Building a superpotential for the exponential well, one function at a time

In the continuum in three dimensions, H = −∇² + V(r) (ħ = 1, mass ½), with V(r) = −60e^(−r). Bound the lowest level E with ℓ = 0 and with ℓ = 1 by factorizing H. Errors are relative to the binding energy.

Bounds are rounded outwards (lower ones down, upper ones up). Errors come from the printed numbers, unless stated otherwise.

For ℓ = 0 and any φ(r), let A = d/dr − 1/r + φ. On reduced radial functions H = A†A + L, where L = V + φ′ + 2φ/r − φ², so E ≥ inf L (Barta), as A†A ≥ 0. If the solution of Au = 0 has a finite norm and energy, it gives the upper bound ⟨L⟩. Maximizing inf L is a convex problem. Of 27 candidate terms, each step adds the one that does best and can be rounded and proved in interval arithmetic, with near ties going to the shorter formula. A few of the others, picked by rank, are compared with it, using unrounded and uncertified optima. The tables give each step's bounds, L at a few radii, and the time to round and prove the lower bound. Errors are measured from the middle of the node count's interval.

1. Alone, r/√(0.25 + r²) leaves an error of 6.8%. Using r/(0.25 + r²) instead would make it 1.6 times as large, and using r e^(−2r) instead would make it 1.6 times as large. With φ = 4.7r/√(0.25 + r²), L = 14.1/√(0.25 + r²) − 22.09r²/(0.25 + r²) − 4.7r²/(0.25 + r²)^(3/2) − 60e^(−r) ≥ −31.8, tightest at r ≈ 0 and 0.70. Here u = r exp(−4.7√(0.25 + r²)).
2. Adding e^(−10r) removes 72% of the error. That gain would be 98% as large with r e^(−10r), 96% with 1/√r and 86% with r/√(0.01 + r²). With φ = 4.1r/√(0.25 + r²) + 0.3e^(−10r), L = 12.3/√(0.25 + r²) − 16.81r²/(0.25 + r²) − 4.1r²/(0.25 + r²)^(3/2) − 60e^(−r) + 0.6e^(−10r)/r − 3e^(−10r) − 2.46r e^(−10r)/√(0.25 + r²) − 0.09e^(−20r) ≥ −30.33, tightest at r ≈ 0.51. Here u = r exp(0.03e^(−10r) − 4.1√(0.25 + r²)).
3. Adding r e^(−0.5r) removes 41% of the error. That gain would be 98% as large with r/√(4 + r²), 14% with 1/(2 + r) and under 1% with 1/r. With φ = 3r/√(0.25 + r²) + 0.7e^(−10r) + 2.22r e^(−0.5r), φ′ = 6/(1 + 4r²)^(3/2) − 7e^(−10r) + 1.11(2 − r)e^(−0.5r) and L ≥ −30.1, tightest at r ≈ 0.15 and 0.60.
4. Adding r e^(−5r) removes 97% of the error. That gain would be 99% as large with r/√(0.04 + r²). With φ = 1.28r/√(0.25 + r²) + 0.02e^(−10r) + 5.051r e^(−0.5r) + 2.391r e^(−5r), φ′ = 2.56/(1 + 4r²)^(3/2) − 0.2e^(−10r) + 2.5255(2 − r)e^(−0.5r) + 2.391(1 − 5r)e^(−5r) and L ≥ −29.7767, tightest at r ≈ 0.13, 0.42 and 0.95.
5. Adding r/(4 + r²) removes 59% of the error. That gain would be 99% as large with r e^(−25r²). With φ = 0.4r/√(0.25 + r²) + 0.002e^(−10r) + 10.62r e^(−0.5r) + 1.877r e^(−5r) − 12.966r/(4 + r²), φ′ = 0.8/(1 + 4r²)^(3/2) − 0.02e^(−10r) + 5.31(2 − r)e^(−0.5r) + 1.877(1 − 5r)e^(−5r) + 12.966(2 + r)(r − 2)/(4 + r²)² and L ≥ −29.7712, tightest at r ≈ 0.11, 0.35 and 0.74.

A validated node count gives −29.7674339 < E < −29.7674338.
step | lower | error | upper | error | L(0.07) | L(0.25) | L(0.45) | L(0.71) | L(1) | time
1 | −31.8 | 6.8% | −29.685 | 0.28% | −28.6 | −27.6 | −30.3 | −31.6 | −30.5 | 20 ms
2 | −30.33 | 1.9% | −29.718 | 0.17% | −29.49 | −29.69 | −30.26 | −29.73 | −27.45 | 40 ms
3 | −30.1 | 1.1% | −29.7613 | 0.021% | −26.25 | −29.75 | −29.91 | −29.99 | −29.04 | 60 ms
4 | −29.7767 | 0.031% | −29.767409 | 0.000083% | −29.6943 | −29.7645 | −29.7761 | −29.7635 | −29.7743 | 0.1 s
5 | −29.7712 | 0.013% | −29.767400 | 0.00011% | −29.7678 | −29.7701 | −29.7702 | −29.7710 | −29.7463 | 0.2 s

Refitting without one term multiplies the final unrounded error by 2.1 (r/√(0.25 + r²)), 1.4 (e^(−10r)), 4.9 (r e^(−0.5r)), 15 (r e^(−5r)) and 2.6 (r/(4 + r²)). At step 4 the dual optimum (uncertified), the lowest-energy distribution that these terms can't rule out, puts probabilities 0.128, 0.698 and 0.174 at r ≈ 0.132, 0.431 and 0.941. Its ⟨r⟩ ≈ 0.481 and ⟨V⟩ ≈ −38.0 compare with the true 0.480 and −38.0.

For ℓ = 1, L = V + φ′ + 4φ/r − φ².

1. Alone, r/√(0.25 + r²) leaves an error of 5.2%. Using r e^(−r) instead would make it 1.1 times as large, and using r/(1 + r²) instead would make it 2.3 times as large. With φ = 4r/√(0.25 + r²), L = 20/√(0.25 + r²) − 16r²/(0.25 + r²) − 4r²/(0.25 + r²)^(3/2) − 60e^(−r) ≥ −20.32, tightest at r ≈ 0.78. Here u = r² exp(−4√(0.25 + r²)).
2. Adding r e^(−r²) removes 23% of the error. That gain would be 39% as large with 1/r. With φ = 4.47r/√(0.25 + r²) − 0.9r e^(−r²), L = 22.35/√(0.25 + r²) − 19.9809r²/(0.25 + r²) − 4.47r²/(0.25 + r²)^(3/2) − 60e^(−r) − 4.5e^(−r²) + 1.8r²e^(−r²) + 8.046r²e^(−r²)/√(0.25 + r²) − 0.81r²e^(−2r²) ≥ −20.09, tightest at r ≈ 0.76. Here u = r² exp(−4.47√(0.25 + r²) − 0.45e^(−r²)).
3. Adding r e^(−r) removes 58% of the error. That gain would be 28% as large with r/(1 + r²). With φ = −4r/√(0.25 + r²) − 5.6r e^(−r²) + 25.3r e^(−r), φ′ = −8/(1 + 4r²)^(3/2) + 5.6(2r² − 1)e^(−r²) + 25.3(1 − r)e^(−r) and L ≥ −19.64, tightest at r ≈ 0.60.

A validated node count gives −19.3194 < E < −19.3193.
step | lower | error | upper | error | L(0.2) | L(0.47) | L(0.72) | L(1) | L(2) | time
1 | −20.32 | 5.2% | −19.270 | 0.26% | −15.22 | −18.60 | −20.26 | −19.85 | −15.30 | 20 ms
2 | −20.09 | 4.0% | −19.287 | 0.17% | −15.23 | −18.69 | −20.07 | −19.72 | −17.79 | 50 ms
3 | −19.64 | 1.7% | u ∉ L² | – | −14.78 | −19.41 | −19.56 | −19.52 | −13.05 | 60 ms

At step 3 the dual optimum (uncertified), the lowest-energy distribution that these terms can't rule out, puts probabilities 0.7790, 0.2207 and 0.0003 at r ≈ 0.607, 1.17 and 8.98. Its ⟨r⟩ ≈ 0.734 and ⟨V⟩ ≈ −29.6 compare with the true 0.753 and −29.3.

These factorizations alone put the excitation energy between 10.12 and 10.49.